A four-state model of the C4–C5 π bond order in 3-aminopyrrole, bounded by hand

3-Aminopyrrole, C₄H₆N₂, is the planar ring NH–CH–C(NH₂)–CH–CH, numbered 1 to 5 in that order, with N6 on C3. The ring atoms lie on a circle in the yz plane, with z pointing from its centre to N1 and numbers increasing from +z towards +y, and outside bonds are radial (120° angles within substituents). It has N1–C2 = 1.38, C2–C3 = 1.40, C3–C4 = 1.43, C4–C5 = 1.39, C5–N1 = 1.36, C3–N6 = 1.38, N–H = 1.01 and C–H = 1.09 Å. Take the Coulomb Hamiltonian Ĥ of 8 π electrons (36 more are frozen) in 6 orbitals: π₁² π₂² π₃² π₄² of Hartree–Fock (RHF) in cc-pVDZ, and the 2 virtual π combinations closest to the STO-3G space. A is the C4–C5 π bond order, ½(u†v + v†u) summed over spin, for their atomic p_x orbitals u and v. Atomic orbitals are the valence STO-3G functions, projected on the active orbitals and Löwdin-orthogonalized.

Keep only the RHF determinant Φ and the normalized parts π₄² → π₅² of ĤΦ, π₃ → π₅ of AΦ and π₃² → π₅² of ĤΦ. In that order, rounding defines a finite model. With rows separated by semicolons, the energy above Φ's, in 0.01 Eh, is
H = [0, 7, 0, 7; 7, 73, 0, 3; 0, 0, 41, 7; 7, 3, 7, 78],
and A = 0.7504 + 0.01B, with
B = [0, 0, 21, 0; 0, −40, 0, 0; 21, 0, −50, 21; 0, 0, 21, −100].
Enclose ⟨B⟩ in the lowest eigenvector ψ of H, whose eigenvalue is E₀. Bounds are rounded outwards.

The bounds on s² and 2sΔ, and the second proof's energy U, are rounded up before they are used. Widths and the percentage come from the printed numbers.

Without its first row and column, H has Gershgorin discs that start at 73 − 3 = 70, 41 − 7 = 34 and 78 − 3 − 7 = 68. By interlacing, its second eigenvalue is at least β = 34. The discs of B give −121 ≤ B ≤ 21. A trial vector with mean energy U and variance σ² is within an angle of ψ whose sine s obeys s² ≤ σ²/(σ² + (β − U)²). If B has mean b and variance Δ² in it, splitting ψ along and across it gives b − 2sΔ − s²(b + 121) ≤ ⟨B⟩ ≤ b + 2sΔ + s²(21 − b).

Φ itself has U = b = 0, σ² = 7² + 7² = 98 and Δ² = 21² = 441. So s² ≤ 98/(98 + 34²) ≈ 0.0782, 2sΔ ≤ 11.8, and ⟨B⟩ lies in [−22, 14].

First-order perturbation theory gives (1, −7/73, 0/41, −7/78), and 20 times that rounds to v = (20, −2, 0, −2). Then v·v = 408, Hv = (−28, −12, −14, −22) and Bv = (0, 80, 378, 200), so U = −492/408 ≈ −1.20588, σ² = 1608/408 − U² ≈ 2.4870, b = −560/408 ≈ −1.373 and Δ² = 189284/408 − b² ≈ 462.0. So s² ≤ 2.4870/(2.4870 + 35.206²) ≈ 0.00201, 2sΔ ≤ 1.93, and ⟨B⟩ lies in [−3.6, 0.7].

Correcting each entry but the first by its residual over H_ii − U gives (20, −2 + 14.4/74.2, 14/42.2, −2 + 24.4/79.2), and 5 times that rounds to v = (100, −9, 2, −8). Then v·v = 10149, Hv = (−119, 19, 26, 63) and Bv = (42, 360, 1832, 842), so U = −12523/10149 ≈ −1.233915, σ² = 19167/10149 − U² ≈ 0.36602, b = −2112/10149 ≈ −0.208 and Δ² = 4196552/10149 − b² ≈ 413.5. So s² ≤ 0.36602/(0.36602 + 35.234²) ≈ 0.000295, 2sΔ ≤ 0.699, and ⟨B⟩ lies in [−1.0, 0.5].

A second proof needs no gap. If H + λB − L is positive, its mean in ψ gives λ⟨B⟩ ≥ L − E₀ ≥ L − U, with U = −1.2339 from the last v. Each L is just under the lowest eigenvalue of H + λB, found numerically, at the best of 12 round λ of each sign. For λ = 0.02 and L = −1.2529 that matrix is [1.2529, 7, 0.42, 7; 7, 73.4529, 0, 3; 0.42, 0, 41.2529, 7.42; 7, 3, 7.42, 77.2529]. Eliminating from the last row up, exactly but shown rounded, leaves [0.61862, 6.72817, −0.25234; 6.72817, 73.3364, −0.28814; −0.25234, −0.28814, 40.54022], then [0.61705, 6.72637; 6.72637, 73.33435], and finally 0.61705 − 6.72637²/73.33435 ≈ 9×10⁻⁵. All pivots are positive, so ⟨B⟩ ≥ (−1.2529 + 1.2339)/0.02 = −0.95.

For λ = −0.02 and L = −1.2317 that matrix is [1.2317, 7, −0.42, 7; 7, 75.0317, 0, 3; −0.42, 0, 43.2317, 6.58; 7, 3, 6.58, 81.2317]. Eliminating from the last row up, exactly but shown rounded, leaves [0.62849, 6.74148, −0.98702; 6.74148, 74.92091, −0.24301; −0.98702, −0.24301, 42.6987], then [0.60567, 6.73586; 6.73586, 74.91952], and finally 0.60567 − 6.73586²/74.91952 ≈ 6×10⁻⁵. All pivots are positive, so ⟨B⟩ ≤ (−1.2317 + 1.2339)/(−0.02) = −0.11.

The second proof's interval is 1.8 times narrower than the first proof's best. Together they put ⟨B⟩ in [−0.95, −0.11], and this model's ⟨A⟩ in [0.7409, 0.7493]. Diagonalization (uncertified) gives E₀ = −1.2388, a second eigenvalue of 39.7 against β = 34, and ⟨B⟩ = −0.526, of whose size the width is 160%. With all ¹A′ states of these orbitals, ⟨A⟩ would be 0.716; the bounds cover neither the truncation nor the rounding.